Exactly solvable pieces for the SU(3) Heisenberg model on a four-coordinated cubic net, J = (3/4, 1)

SU(3) spins, each with three colours, sit on an infinite four-coordinated cubic net. Its 3D cell has twelve sites (A1 to A12), and A8(0,−1,0) is A8 shifted by (0,−1,0) cells. Each cell's 24 bonds form two symmetry classes:
class 1, J₁ = 3/4: A1–A2, A1–A8, A2–A8(0,−1,0), A3–A9, A3–A12, A4–A6(−1,−1,−1), A4–A7, A5–A10(1,0,0), A5–A11, A6–A7, A9–A12(0,0,1), A10–A11 (making chains)
class 2, J₂ = 1: A1–A6, A1–A9, A2–A3, A2–A5, A3–A4, A4–A5(−1,0,−1), A6–A10(1,1,0), A7–A8, A7–A12, A8–A11(0,1,0), A9–A10, A11–A12(0,0,1) (making chains)
H = Σ J Pᵢⱼ counts each bond once, and Pᵢⱼ swaps two sites' colours. Bound the ground-state energy per site, e.

Let pₖ be the mean of ⟨P⟩ over class k. The classes have 1 and 1 bonds per site, so e = (3/4)p₁ + p₂. An operator inequality on a small piece, averaged over its symmetry copies, constrains p₁ and p₂ in any state. Minimizing e under such constraints gives a lower bound. A piece's sites are numbered as listed. The sum C of all swaps within a set equals Σ (column − row) over the boxes of its Young diagram, which has at most three rows, and subsets' diagrams combine by the Littlewood–Richardson rule. Diagrams are given by row lengths, in the order of the C terms.

Single bonds allow −1 ≤ p₁, p₂ ≤ 1, so e ≥ −7/4, with the optimum p = (−1, −1).

Stars.
(a) On the three-arm star {A1, A2, A6, A9}, P₁₂+P₁₃+P₁₄ = C(1…4) − C(2…4) has minimum −2, at [2,1,1] [2,1] (C = −2, 0), and next −1, at [3,1] [3] (C = 2, 3). Its bonds 1–2 (class 1) and 1–3, 1–4 (class 2) give p₁ + 2p₂ ≥ −2, which the last optimum's −3 violates.
(b) On the four-arm star {A1, A2, A6, A8, A9}, P₁₂+P₁₃+P₁₄+P₁₅ = C(1…5) − C(2…5) has minimum −2, at [2,2,1] [2,2] (C = −2, 0) and [3,1,1] [3,1] (C = 0, 2), and next −1, at [4,1] [4] (C = 5, 6). Its bonds 1–2, 1–4 (class 1) and 1–3, 1–5 (class 2) give 2p₁ + 2p₂ ≥ −2, which the last optimum's −4 violates.
By (a) and (b), e = (1/4)(p₁ + 2p₂) + (1/4)(2p₁ + 2p₂) ≥ −1/2 − 1/2 = −1, now at p = (0, −1).

Complete multipartite pieces.
(c) On the square {A1, A3, A2, A9} (opposite corners first), P₁₃+P₁₄+P₂₃+P₂₄ = C(1…4) − C(3,4) − C(1,2) has minimum −2, at [2,1,1] [2] [1,1] (C = −2, 1, −1) and [2,2] [2] [2] (C = 0, 1, 1), up to swapping like groups of sites, and next 0, for example at [2,1,1] [1,1] [1,1] (C = −2, −1, −1). Its bonds 1–3, 2–4 (class 1) and 1–4, 2–3 (class 2) give 2p₁ + 2p₂ ≥ −2, which the last optimum's −2 just meets.
They gain nothing, as p = (0, −1) still satisfies the one inequality kept for these pieces.

Trial states give upper bounds.
A group of n sites, antisymmetrized in n colours, has P = −1 inside. Between groups of n and m sites with s colours in common, ⟨P⟩ = s/(nm).
Colour {A1, A9} with 1,2, {A2, A5} with 2,3, {A3, A4} with 1,2, {A6, A10(1,1,0)} with 1,3, {A7, A12} with 2,3 and {A8, A11(0,1,0)} with 1,2, and repeat in every cell. Then p₁ = (10 × 1/4 + 2 × 1/2)/12 = 7/24 and p₂ = (6 × (−1) + 6 × 1/4)/12 = −3/8, so e ≤ −5/32 = −0.15625.
Colour {A1, A8, A9} with 1,2,3, {A2, A3, A5} with 1,2,3, {A4, A10(0,0,−1), A6(−1,−1,−1)} with 1,2,3 and {A7, A12, A11(0,0,−1)} with 1,2,3, and repeat in every cell. Then p₁ = (2 × (−1) + 10 × 1/3)/12 = 1/9 and p₂ = (6 × (−1) + 6 × 1/3)/12 = −1/3, so e ≤ −1/4 = −0.25.
Random colours have e = 7/12, and the second state gains 5/6 on that.

Each row keeps the pieces above it, except in the last column. Gaps run from the exact fractions above to the −1/4 of the second state, relative to that gain.
pieces added | inequalities kept for these pieces (the strongest for each left side) | e ≥ | gap | e ≥ from these and single bonds
single bonds | 4 | −1.7500 | 180% | −1.7500
stars | 5 | −1.0000 | 90% | −1.0000
complete multipartite pieces | 1 | −1.0000 | 90% | −1.0000
The last column also rests on:
  for complete multipartite pieces, e = (1/4)p₂ + (3/8)(2p₁ + 2p₂) ≥ −1/4 − 3/4 = −1
Of the inequalities kept in all rows together, three aren't printed above, as no bound in the table needs them.

So −1.0000 ≤ e ≤ −0.2500. The second state leaves slack 13/9 in (a) and 14/9 in (b). Multiplied by 1/4 and 1/4, that is 48% and 52% of the gap of 3/4. With e ≤ −1/4, the inequalities above force p₂ ≤ 0.500.

With unweighted pieces alone, the bound depends on the number of colours as follows:
colours | inequalities that decide | e ≥
2 | p₁ + 2p₂ ≥ −1 (three-arm star); 2p₁ + 2p₂ ≥ −1 (four-arm star) | −1/2
3 | p₁ + 2p₂ ≥ −2 (three-arm star); 2p₁ + 2p₂ ≥ −2 (four-arm star) | −1
4 | p₂ ≥ −1 (bond); 2p₁ + 2p₂ ≥ −3 (four-arm star) | −11/8
5, 6 or 8 | p₁ ≥ −1 (bond); p₂ ≥ −1 (bond) | −7/4